Ising model on the centred rectangular lattice, with J₁, J₄, J₅ and J₆

The infinite centred rectangular lattice consists of the integer points (x, y) with x + y even, with metric R² = x² + 2y². Each site has a spin σ = ±1, and H = Σ J σᵢσⱼ, counting each pair once, with couplings labelled by symmetry class.

class | R² | example | pairs per site
1 | 3 | (0,0) to (1,1) | 2
4 | 11 | (0,0) to (3,1) | 2
5 | 12 | (0,0) to (2,2) | 2
6 | 16 | (0,0) to (4,0) | 1

Bound the ground-state energy per site, E₀, for (J₁, J₄, J₅, J₆) = (−5, 3, 3, 4), (−20, −20, 21, 18), (2, −1, −1, 2), (−12, −2, 7, 2), (3, 1, 2, 1), (−5, 1, 1, 3) and (5, 4, 5, −4).

With spatial averages C = ⟨σᵢσⱼ⟩, the energy per site is E = 2J₁C₁ + 2J₄C₄ + 2J₅C₅ + J₆C₆. An inequality that holds in every state of a small cluster can be averaged over all the cluster's symmetry images. That makes it a linear constraint on these moments in any configuration, periodic or not. Below, a, b, c, … are the values on a cluster's sites, in order, and brackets give the classes of their pairs. Each step adds a constraint that the last optimum violates, and minimizes E again. The steps were picked from a wider search, with the final certificate known.

For (−5, 3, 3, 4), E = −10C₁ + 6C₄ + 6C₅ + 4C₆. Term by term, E ≥ −26 at the moments (C₁, C₄, C₅, C₆) = (1, −1, −1, −1).
On the straight row a (0,0), b (1,1), c (2,2) [ab, bc in class 1; ac in 5], ⟨(a−b+c)²⟩ = 3 − 4C₁ + 2C₅ ≥ 1, as the sum is odd, so L₁ = 1 − 2C₁ + C₅ ≥ 0. It was −2 at the last optimum; now linear programming gives E ≥ −16 at (0, −1, −1, −1).
On the triangle a (−2,0), b (2,0), c (0,2) [ac, bc in 5; ab in 6], (a+b+c)² ≥ 1 gives L₂ = 1 + 2C₅ + C₆ ≥ 0. It was −2; now E ≥ −15 at (1/2, −1, 0, −1).
On (1,−1), (0,0), (3,1) [ab in 1; bc in 4; ac in 5], (b+c−a)² ≥ 1 gives L₃ = 1 − C₁ + C₄ − C₅ ≥ 0. It was −1/2; now E ≥ −38/3 at (1/3, −1, −1/3, −1/3).
The certificate is E + 38/3 = (8/3)L₁ + 4L₂ + (14/3)L₃ + (4/3)(1 + C₄), in which no term is negative. From above, a search of periodic cells suggests σ = −1 only where x ≡ 0, 1, 2 mod 6 (6-site cell). Per cell 4 of 12, 12 of 12, 8 of 12 and 4 of 6 pairs are antiparallel, which matches the optimum, so E₀ = −38/3.
Relative to the ordering energy (a uniformly random configuration’s energy minus this one’s), 38/3, the gap went 105%, 26%, 18%, 0, and dropping one constraint reopens it to 42% (L₁), 26% (L₂) or 18% (L₃). For general couplings the multipliers are (2J₅ − 2J₁ − 2J₆)/3 on L₁, J₆ on L₂, (4J₆ − 2J₁ − 4J₅)/3 on L₃ and (2J₁ + 6J₄ + 4J₅ − 4J₆)/3 on (1 + C₄). Varying J₆ alone, the proof holds for 1/2 ≤ J₆ ≤ 5. Above 5 the structure is beaten by σ = −1 only where x − y ≡ 0, 2 mod 8 (4-site cell), with moments (1/2, −1/2, 0, −1).

For (−20, −20, 21, 18), E = −40C₁ − 40C₄ + 42C₅ + 18C₆. With L₁ to L₃, E ≥ −78 at (1/2, 1, 0, −1).
On the sites of L₃, (a−b+c)² ≥ 1 gives L₄ = 1 − C₁ − C₄ + C₅ ≥ 0. It was −1/2; now E ≥ −58 at (1/2, 1/2, 0, −1).
On (0,0), (4,0), (1,1) [ac in 1; bc in 4; ab in 6], (a+b−c)² ≥ 1 gives L₅ = 1 − C₁ − C₄ + C₆ ≥ 0. It was −1; now E ≥ −140/3 at (1/3, 1/3, −1/3, −1/3).
The certificate is E + 140/3 = (20/3)L₂ + (86/3)L₄ + (34/3)L₅. Take σ = +1 only where x ≡ 0 mod 3 (3-site cell). Per cell 4 of 6, 0 of 6, 4 of 6 and 2 of 3 pairs are antiparallel, and the moments are (−1/3, 1, −1/3, −1/3), so E₀ = −140/3.
Relative to the ordering energy, 140/3, the gap went 67%, 24%, 0, and dropping one constraint reopens it to 29% (L₂), 49% (L₄) or 24% (L₅). The simpler choice of σ = +1 everywhere has moments (1, 1, 1, 1), so the certificate's nonzero term is L₂ = 4, and it lies (20/3)·4 = 80/3 above the lower bound.

For (2, −1, −1, 2), E = 4C₁ − 2C₄ − 2C₅ + 2C₆. With L₁ to L₅, E ≥ −10 at (−1, 1, 1, −1).
On the sites of L₃, (a+b−c)² ≥ 1 gives L₆ = 1 + C₁ − C₄ − C₅ ≥ 0. It was −2; now E ≥ −6 at (−1, 0, 0, −1).
On the sites of L₅, (a+b+c)² ≥ 1 gives L₇ = 1 + C₁ + C₄ + C₆ ≥ 0. It was −1; now E ≥ −5 at (−1/2, 1/2, 0, −1).
The certificate is E + 5 = (1/2)L₂ + 3L₆ + L₇ + (1/2)(1 + C₆). Take σ = −1 only where 3x − y ≡ 0, 2 mod 8 (4-site cell). Per cell 6 of 8, 2 of 8, 4 of 8 and 4 of 4 pairs are antiparallel, which matches the optimum, so E₀ = −5.
Relative to the ordering energy, 5, the gap went 100%, 20%, 0, and dropping one constraint reopens it to 20% (L₂), 100% (L₆) or 20% (L₇). As C₅ = (1/2)L₂ − (1/2)(1 + C₆), any configuration within ε of E₀ has −ε ≤ C₅ ≤ ε.

For (−12, −2, 7, 2), E = −24C₁ − 4C₄ + 14C₅ + 2C₆. With L₁ to L₇, E ≥ −44/3 at (1/3, 1/3, −1/3, −1/3).
On a (−2,0), b (0,0), c (2,0), d (−1,1), e (1,1), f (0,2), add these lines, whose means follow the arrows:
  −2(ad + ce + df + ef) → −8C₁
  −2(ae + cd) → −4C₄
  2(af + cf) → 4C₅
  3ac → 3C₆
  2de − (ab + bc) → 0, in a further class 2, with R² = 4
Over 2⁶ states the least sum is −5, so L₈ = 5 − 8C₁ − 4C₄ + 4C₅ + 3C₆ ≥ 0. It was −4/3; now E ≥ −14 at (1/4, 1/4, −1/2, 0).
The certificate is E + 14 = 9L₁ + (1/2)L₂ + 2L₄ + (1/2)L₈. Take σ = −1 only where x + 3y ≡ 0, 2, 4, 6 mod 16 (8-site cell). Per cell 6 of 16, 6 of 16, 12 of 16 and 4 of 8 pairs are antiparallel, which matches the optimum, so E₀ = −14.
Relative to the ordering energy, 14, the gap went 4.8%, 0, and dropping one constraint reopens it to 129% (L₁), 4.8% (L₂), 14% (L₄) or 4.8% (L₈). For general couplings the multipliers are (5J₄ + 2J₅ − 3J₁ − 2J₆)/4 on L₁, (3J₁ + 3J₄ + 6J₅ + 2J₆)/8 on L₂, (J₁ − 3J₄ + 2J₅ − 2J₆)/2 on L₄ and (2J₆ − J₁ − J₄ − 2J₅)/8 on L₈. Varying J₄ alone, the proof holds for −10/3 ≤ J₄ ≤ −2/3. Below −10/3 the structure is beaten by σ = +1 everywhere, with moments (1, 1, 1, 1). Above −2/3 it is beaten by σ = −1 only where x − y ≡ 0, 2 mod 8 (4-site cell), with moments (1/2, −1/2, 0, −1).

For (3, 1, 2, 1), E = 6C₁ + 2C₄ + 4C₅ + C₆. With L₁ to L₈, E ≥ −11 at (−1, −1, −1, 1).
On the sites of L₁, (a+b+c)² ≥ 1 gives L₉ = 1 + 2C₁ + C₅ ≥ 0. It was −2; now E ≥ −27/5 at (−1/5, −1, −3/5, 1/5).
On the sites of L₃, (a+b+c)² ≥ 1 gives L₁₀ = 1 + C₁ + C₄ + C₅ ≥ 0. It was −4/5; now E ≥ −13/3 at (−1/3, −1/3, −1/3, −1/3).
On (−2,0), (0,0), (2,0) [ab, bc in 2; ac in 6], (a−b+c)² ≥ 1 gives 1 + C₆ − 2C₂ ≥ 0. On a (1,−1), b (0,0), c (2,0), d (−1,1), e (3,1) [ab, ac, bd, ce in 1; bc in 2; be, cd in 4; ad, ae in 5; de in 6], ⟨(a+b+c+d+e)²⟩ = 5 + 8C₁ + 4C₄ + 4C₅ + 2C₆ + 2C₂ ≥ 1, so 2 + 4C₁ + 2C₄ + 2C₅ + C₆ + C₂ ≥ 0. Adding these two with weights 1 and 2 cancels C₂ and leaves L₁₁ = 5 + 8C₁ + 4C₄ + 4C₅ + 3C₆ ≥ 0. It was −4/3; now E ≥ −4 at (−1/4, −1/4, −1/2, 0).
The certificate is E + 4 = (1/4)L₂ + (3/2)L₉ + L₁₀ + (1/4)L₁₁. Take σ = −1 only where 3x − y ≡ 0, 2, 6, 12 mod 16 (8-site cell). Per cell 10 of 16, 10 of 16, 12 of 16 and 4 of 8 pairs are antiparallel, which matches the optimum, so E₀ = −4.
Relative to the ordering energy, 4, the gap went 175%, 35%, 8.3%, 0, and dropping one constraint reopens it to 8.3% (L₂), 75% (L₉), 25% (L₁₀) or 8.3% (L₁₁). The simpler choice of σ = −1 only where x ≡ 0 mod 2 (2-site cell) has moments (−1, −1, 1, 1), so the certificate's nonzero term is L₂ = 4, and it lies (1/4)·4 = 1 above the lower bound.

For (−5, 1, 1, 3), E = −10C₁ + 2C₄ + 2C₅ + 3C₆. With L₁ to L₁₁, E ≥ −9 at (1/2, −1/2, 0, −1).
The certificate is E + 9 = 4L₁ + 2L₃ + 3(1 + C₆). Take σ = −1 only where x − y ≡ 0, 2 mod 8 (4-site cell). Per cell 2 of 8, 6 of 8, 4 of 8 and 4 of 4 pairs are antiparallel, which matches the optimum, so E₀ = −9.
Relative to the ordering energy, 9, dropping one constraint reopens the gap to 22% (L₁) or 44% (L₃). For general couplings the multipliers are (J₄ + 2J₅ − J₁)/2 on L₁, (J₄ − J₁ − 2J₅)/2 on L₃, (−J₁ − 3J₄ − 2J₅)/2 on L₅ and (J₁ + 3J₄ + 2J₅ + 2J₆)/2 on (1 + C₆). Varying J₆ alone, the proof holds for J₆ ≥ 0. Below 0 the structure is beaten by σ = +1 everywhere, with moments (1, 1, 1, 1).

For (5, 4, 5, −4), E = 10C₁ + 8C₄ + 10C₅ − 4C₆. With L₁ to L₁₁, E ≥ −14 at (0, 0, −1, 1).
The certificate is E + 14 = L₉ + 8L₁₀ + (1 + C₅) + 4(1 − C₆). Take σ = −1 only where y ≡ 0, 1 mod 4 (4-site cell). Per cell 4 of 8, 4 of 8, 8 of 8 and 0 of 4 pairs are antiparallel, which matches the optimum, so E₀ = −14.
Relative to the ordering energy, 14, dropping one constraint reopens the gap to 14% (L₉) or 57% (L₁₀). As C₁ = (1/2)L₉ − (1/2)(1 + C₅), any configuration within ε of E₀ has −(1/2)ε ≤ C₁ ≤ (1/2)ε.

The searches whose results were kept took 0.5 s.